Rydberg blockade on a 19-site patch of the honeycomb lattice, at detuning Δ = 3

19 atoms sit on a triangular grid of spacing 1 (dots are empty):
   1   2   .   .
 3   .   4   5
   6   7   .   8
 9   .  10  11
  12  13   .  14
15   .  16  17
  18  19   .   .
A radius of 1.9 blockades 58 pairs. No such pair may be doubly excited. In units of half the Rabi frequency, H = −Σ σˣᵢ − Δk on the allowed configurations, where k counts excited atoms and Δ = 3. Bound the lowest energy E₀.

Bounds, including those on Hψ/ψ, ⟨k⟩ and the cliques' levels, are rounded outwards (lower ones down, upper ones up). Widths come from the printed bounds.

Keeping the blockade only inside the cliques {1}, {2,4,5,7}, {3,6,9}, {8,10,11,14}, {12,15,18}, {13,16,17,19} enlarges the space, which can only lower the energy. Each clique is then a superatom whose drive grows as √size, with lowest level −(3 + √(9 + 4×4))/2 = −4, −(3 + √(9 + 4×3))/2 > −3.792 and −(3 + √(9 + 4×1))/2 > −3.303, so E₀ ≥ −3×4 − 2×3.792 − 3.303 = −22.887.

Off-diagonal elements are ≤ 0, so E₀ ≥ min Hψ/ψ for any ψ > 0 (Barta). The N(k) configurations with k excitations leave at most F(k) atoms free to be excited. Take ψ = 1.2ᵏ. Then Hψ/ψ (last column) is lowest for an excited set that leaves the most free:
k | N | such a set | its free atoms | F | −k/1.2 − 3k − 1.2F ≥
0 | 1 | {} | {1…19} | 19 | −22.8
1 | 19 | {1} | {5,7…19} | 14 | −20.64
2 | 113 | {1,5} | {9,10,12…19} | 10 | −19.67
3 | 250 | {1,5,9} | {10,14,16,17,18,19} | 6 | −18.7
4 | 189 | {1,5,9,10} | {17,18,19} | 3 | −18.94
5 | 36 | {1,5,9,10,17} | {18} | 1 | −20.37
6 | 1 | {1,5,9,10,17,18} | {} | 0 | −23
So this ψ gives E₀ ≥ −23.00. From above, ψ = 16ᵏ weights the rows by N×256ᵏ, mostly k = 5 (12.3%) and k = 6 (87.4%). The unrounded weights give ⟨k⟩ ≥ 5.871, so E₀ ≤ −(3 + 2/16)⟨k⟩ ≤ −18.34.

Now let ψ be any function of k. Barta gives E₀ ≥ −20.3 if every ratio r(k) = ψ(k+1)/ψ(k) has F(k)r(k) ≤ 20.3 − 3k − k/r(k−1). Rounding each down:
  r(0) = 20.3/19 → 1.068
  r(1) = (20.3 − 3 − 1/1.068)/14 → 1.168
  r(2) = (20.3 − 6 − 2/1.168)/10 → 1.258
  r(3) = (20.3 − 9 − 3/1.258)/6 → 1.485
  r(4) = (20.3 − 12 − 4/1.485)/3 → 1.868
  r(5) = (20.3 − 15 − 5/1.868)/1 → 2.623
and finally 20.3 − 18 − 6/2.623 ≈ 0.013 ≥ 0. This is a tridiagonal eigenproblem with squared off-diagonals (k+1)F(k) = 19, 28, 30, 24, 15, 6. Rayleigh's upper bound replaces F(k) by its mean (k+1)N(k+1)/N(k), giving 19, 2²×113/19 ≈ 23.8, 3²×250/113 ≈ 19.9, 4²×189/250 ≈ 12.1, 5²×36/189 ≈ 4.76, 6²×1/36 ≈ 1.00.

Or each excited atom brings its own factor:
atoms | neighbours | factor | true occupation ≈
1, 18 | 1: {2,3,4,6} | 1.93 | 0.91
2, 19 | 2: {1,3,4,5,7} | 0.83 | 0.001
3, 15 | 3: {1,2,6,7,9} | 0.83 | 0.001
5, 17 | 5: {2,4,7,8,11} | 1.86 | 0.91
8, 14 | 8: {4,5,10,11,14} | 0.74 | 0.001
9 | 9: {3,6,7,12,13,15} | 1.86 | 0.91
4, 16 | 4: {1,2,5,6,7,8,10} | 0.83 | <0.0001
6, 12 | 6: {1,3,4,7,9,10,12} | 0.83 | <0.0001
11 | 11: {5,7,8,10,13,14,17} | 0.74 | <0.0001
7, 13 | 7: {2…6,9,10,11,13} | 0.53 | <0.0001
10 | 10: {4,6,7,8,11,12,13,14,16} | 1.86 | 0.91
Of the 609 configurations, none is worse than the first of these three:
  none excited, all free: −2×1.93 − 8×0.83 − 4×1.86 − 2×0.53 − 3×0.74 ≥ −21.220
  {1,5,9,10,17,18} excited, none free: −18 − 2/1.93 − 4/1.86 ≥ −21.187
  {3,4,11,15,16} excited, none free: −15 − 4/0.83 − 1/0.74 ≥ −21.171
So E₀ ≥ −21.220, against −23.00 with one factor.

Barta's and Rayleigh's bounds, each optimized separately, with parameters counted after symmetry and widths relative to the 1.83 that driving provably gains below −18:
  ψ(k), from the two tridiagonal eigenvalues (6 parameters): [−20.2940, −18.4126], 103%
  a factor per excited atom (11 parameters): [−21.1875, −19.8294], 74%
  × a function of k (16 parameters): [−19.9872, −19.8297], 8.6%
  × a factor per free atom (27 parameters, 0.2 s): [−19.8410, −19.8300], 0.60%
  × pair factors at distance 2 in the blockade graph (60 parameters, 0.6 s): [−19.8321, −19.8300], 0.11%
  eigenvector (all 609 configurations): [−19.8301, −19.8300]

Eigenvectors also give E₀ ≥ −18.4701 at Δ = 2.75 and −21.208 at 3.25. By concavity in Δ, the ground state's ⟨k⟩ lies between 4(19.83 − 18.4701) = 5.4396 and 4(21.208 − 19.83) = 5.512. So a measurement finds the one maximum independent set with probability ≥ ⟨k⟩ − 5 ≥ 0.4396 (numerically 0.58).